Magnetization steps of spins 3/2 on a sawtooth ring of 5 triangles

All 10 sites have spin s = 3/2. H = Σ J Sᵢ·Sⱼ over 15 bonds:
J = 1 on 1–2, 1–3, 1–9, 1–10, 2–3, 3–4, 3–5, 4–5, 5–6, 5–7, 6–7, 7–8, 7–9, 8–9, 9–10
Bound the lowest energy E(S) of each total spin. With M the total Sᶻ, which M are provably the ground state's in H − hM?

Bounds on E(S) are rounded outwards (lower ones down, upper ones up), and the largest ε is rounded up. Gaps, steps and percentages come from the printed numbers.

The polarized state has E(15) = 15×2.25 = 33.75. A magnon Σ uᵢS⁻ᵢ lowers this by ε if εuᵢ = Σⱼ J sⱼ(uᵢ − uⱼ). Here Σⱼ J sⱼ is 6 on {1,3,5,7,9} and 3 on {2,4,6,8,10}, which leads to ε(ε − 6)(ε⁴ − (39/2)ε³ + 126ε² − (1215/4)ε + 3645/16)² = 0. The largest ε is the top root of ε⁴ − (39/2)ε³ + 126ε² − (1215/4)ε + 3645/16, just under 8.5811 (2-fold). With each spin split into 2s spins 1/2, magnons are bosons whose hard cores and SᶻSᶻ repulsion (J > 0) only raise the energy, so E(15 − k) ≥ 33.75 − 8.5811k, and ε is the saturation field.

For S = 8, split H − 5M into solvable pieces, whose minima add up to a lower bound. S(A) sums the spins on the sites A. M′ is a piece's own M:
  0.5 S(1,2,3)² − 2.5M′ is least at spin 3/2: 0.5×3.75 − 2.5×(3/2) = −1.875; likewise S(1,9,10)², S(3,4,5)², S(5,6,7)² and S(7,8,9)²
The pieces' fields total 2×2.5 = 5 on 1, 3, 5, 7, 9; 2.5 on 2, 4, 6, 8, 10. The field missing on single spins costs at most 5×2.5×(3/2) = 18.75. Subtract the squares' s(s+1) terms, 28.125. The sum is −5×1.875 − 18.75 − 28.125 = −56.25, so at M = S, E(S) ≥ −56.25 + 5S.

A moment bound minimizes ⟨H⟩ requiring only ⟨O†O⟩ ≥ 0 for spin polynomials O of a given degree (at degree 3, scalars and vectors on connected sites), and that S² acts as S(S+1) in the moments used. From degree 2 it also uses two facts about a sector's lowest state: ⟨[H, Sᵢ·Sⱼ×Sₖ]⟩ = 0, and ⟨[O, [H, O]]⟩ ≥ 0 for O = Σ c Sᵢ·Sⱼ. At S = 8 the sizes are 7 (<0.1 s), 128 (0.1 s) and 542 (0.6 s) moments. Certified bounds on E(S), with the pieces retuned for each S:
S | multiplets | magnons ≥ | pieces ≥ | degree 1 ≥ | degree 2 ≥ | degree 3 ≥ | trial ≤
14 | 9 | 25.168 | 24.750 | 10.889 | 24.845 | 25.164 | 25.169
13 | 45 | 16.587 | 15.750 | 3.713 | 16.685 | 16.955 | 17.181
12 | 165 | 8.006 | 7.750 | −2.734 | 9.267 | 9.594 | 9.903
11 | 485 | −0.575 | 0.750 | −8.452 | 2.595 | 2.956 | 3.304
10 | 1197 | −9.156 | −6.250 | −13.440 | −3.326 | −2.958 | −2.643
9 | 2553 | −17.737 | −11.250 | −17.697 | −8.495 | −8.133 | −7.761
8 | 4785 | −26.318 | −16.250 | −21.224 | −12.915 | −12.547 | −12.266
7 | 7965 | −34.899 | −20.250 | −24.019 | −16.548 | −16.149 | −15.720
6 | 11,845 | −43.480 | −23.250 | −26.084 | −19.352 | −18.913 | −18.357
5 | 15,753 | −52.061 | −26.250 | −27.425 | −21.434 | −20.949 | −20.483
4 | 18,657 | −60.643 | −26.250 | −28.058 | −22.824 | −22.309 | −21.689
3 | 19,425 | −69.224 | −26.250 | −28.126 | −23.598 | −23.063 | −22.399
2 | 17,225 | −77.805 | −26.250 | −28.126 | −23.909 | −23.345 | −22.693
1 | 11,925 | −86.386 | −26.250 | −28.126 | −23.954 | −23.395 | −22.771
0 | 4269 | −94.967 | −26.250 | −28.126 | −23.875 | −23.378 | −22.641

Relative to the spectrum's width, about 33.75 + 22.771 = 56.521, the worst gaps to the trial energies are 128% for magnons (at S = 0), 10% for pieces (at S = 5), 25% for degree 1 (at S = 14), 2.2% for degree 2 (at S = 0) and 1.3% for degree 3 (at S = 0).

M = S is lowest wherever its trial energy − hS is below the lower bound − hS′ of every other spin S′. That proves these steps below saturation:
  M = 8 between h = −12.266 + 16.149 = 3.883 and −8.133 + 12.266 = 4.133
  M = 9 between h = −7.761 + 12.547 = 4.786 and −2.958 + 7.761 = 4.803
  M = 10 between h = −2.643 + 8.133 = 5.49 and 2.956 + 2.643 = 5.599
  M = 11 between h = 3.304 + 2.958 = 6.262 and 9.594 − 3.304 = 6.29
  M = 12 between h = 9.903 − 2.956 = 6.947 and 16.955 − 9.903 = 7.052
  M = 13 between h = 17.181 − 9.594 = 7.587 and 25.168 − 17.181 = 7.987
  M = 14 between h = 25.169 − 16.955 = 8.214 and 33.75 − 25.169 = 8.581
The widest of these, at 13/15 of the full M, spans 4.7% of the saturation field. The table leaves M = 0, 1, 2, 3, 4, 5, 6 and 7 undecided.